The spin of five strongly repelling electrons on a six-dot piece of the triangular lattice

The dots, with one orbital each, lie on a triangular grid:

   1   2
 3   4   5
   6

The nine nearest-neighbour bonds are 1–2, 3–4–5, 1–3, 1–4, 2–4, 2–5, 3–6 and 4–6. The Hamiltonian is H = −t Σ hᵢⱼ + U Σ nᵢ↑nᵢ↓, where hᵢⱼ = Σσ (c†ᵢσ cⱼσ + h.c.) hops along a bond. Here t = 1, so energies are in units of t.

This finite Hubbard model holds five electrons, and E(S) is its lowest energy with total spin S. Which spin does the ground state have at large U, and from which U on can that be proved?

Each U that suffices for the proof is rounded up, as are bounds marked ≤. Ratios come from the printed numbers.

The one-electron levels are −3.22274, −1, −0.11239, 1, 1.52660 and 1.80853. The fully polarized state fills the lowest five, for an energy of −1.8085 at any U. There is one hole, and the product of the matrix elements −t is negative around the loop through dots 1, 2 and 4, so Nagaoka's sign condition fails. Let T be the hopping, P project on states with no doubly occupied dot, and Q = 1 − P. At U = ∞ only PTP is left.

S | multiplets in P | in Q | lowest of T | lowest of PTP
1/2 | 30 | 180 | −8.5579 | −2.7955
3/2 | 24 | 60 | −6.5579 | −2.6070
5/2 | 6 | 0 | −1.8085 | −1.8085

The doublet wins at U = ∞, and since that state feels no repulsion, its energy E* ≈ −2.7955 is an upper bound at every U. For another spin, let γ be the height of PTP above E*, and κ the depth of T below E*, so that Q(H − E*)Q ≥ U − κ. With B = QTP, the Schur complement shows that this spin lies above E* once U > κ + ‖B(PTP − E*)⁻¹B†‖, and more crudely once U > κ + ‖B‖²/γ. For S = 3/2 the crude value is about 3.7624 + 14.54/0.1885. Keeping all of QHQ gives the exact U at which the spin passes E*. Each value is rounded up and verified (0.01 s in all), and covers every larger U. S = 5/2 has no states in Q, and stays above E*.

S | κ | γ | ‖B‖² | U that suffices: crude | with the resolvent | with all of QHQ
3/2 | 3.7624 | 0.1885 | 14.54 | 80.9 | 79.3 | 74.2

So the ground state is a doublet for every U ≥ 74.2. The crude test asks for 1.09 times that, and the resolvent for 1.07 times. The doublet's own energy is lower at finite U, and an upper bound found at one U holds for all smaller U. Using it in place of E* extends the proof a step at a time.

from U | E(1/2) ≤ | first other spin to reach it | proved down to U
74.2 | −3.0508 | 3/2 | 30.7
30.7 | −3.3973 | 3/2 | 16.5
16.5 | −3.8668 | 3/2 | 9.49
9.49 | −4.5133 | 3/2 | 5.29
5.29 | −5.4164 | 3/2 | 2.3
2.3 | −6.7501 | none | 0

Together these prove S = 1/2 for all U ≥ 0. Uncertified values of E(S) − E*, for the spins that depend on U, are:

U | S = 1/2 | S = 3/2
2 | −4.145 | −2.744
5 | −2.715 | −1.782
10 | −1.647 | −1.019
20 | −0.900 | −0.473
50 | −0.376 | −0.089
100 | −0.190 | 0.048
200 | −0.096 | 0.118

Other electron numbers N < 6 go the same way.

N | E* | other S | κ | γ | ‖B‖² | U with the resolvent | with all of QHQ
2 | −4.9865 (S = 0) | 1 | −0.7638 | 0.7638 | 0.00 | 0 | 0
3 | −5.1227 (S = 1/2) | 3/2 | −0.7876 | 0.7876 | 0.00 | 0 | 0
4 | −4.3329 (S = 0) | 1 | 3.2250 | 0.0406 | 15.23 | 348 | 343
4 | the same | 2 | −0.9978 | 0.9978 | 0.00 | 0 | 0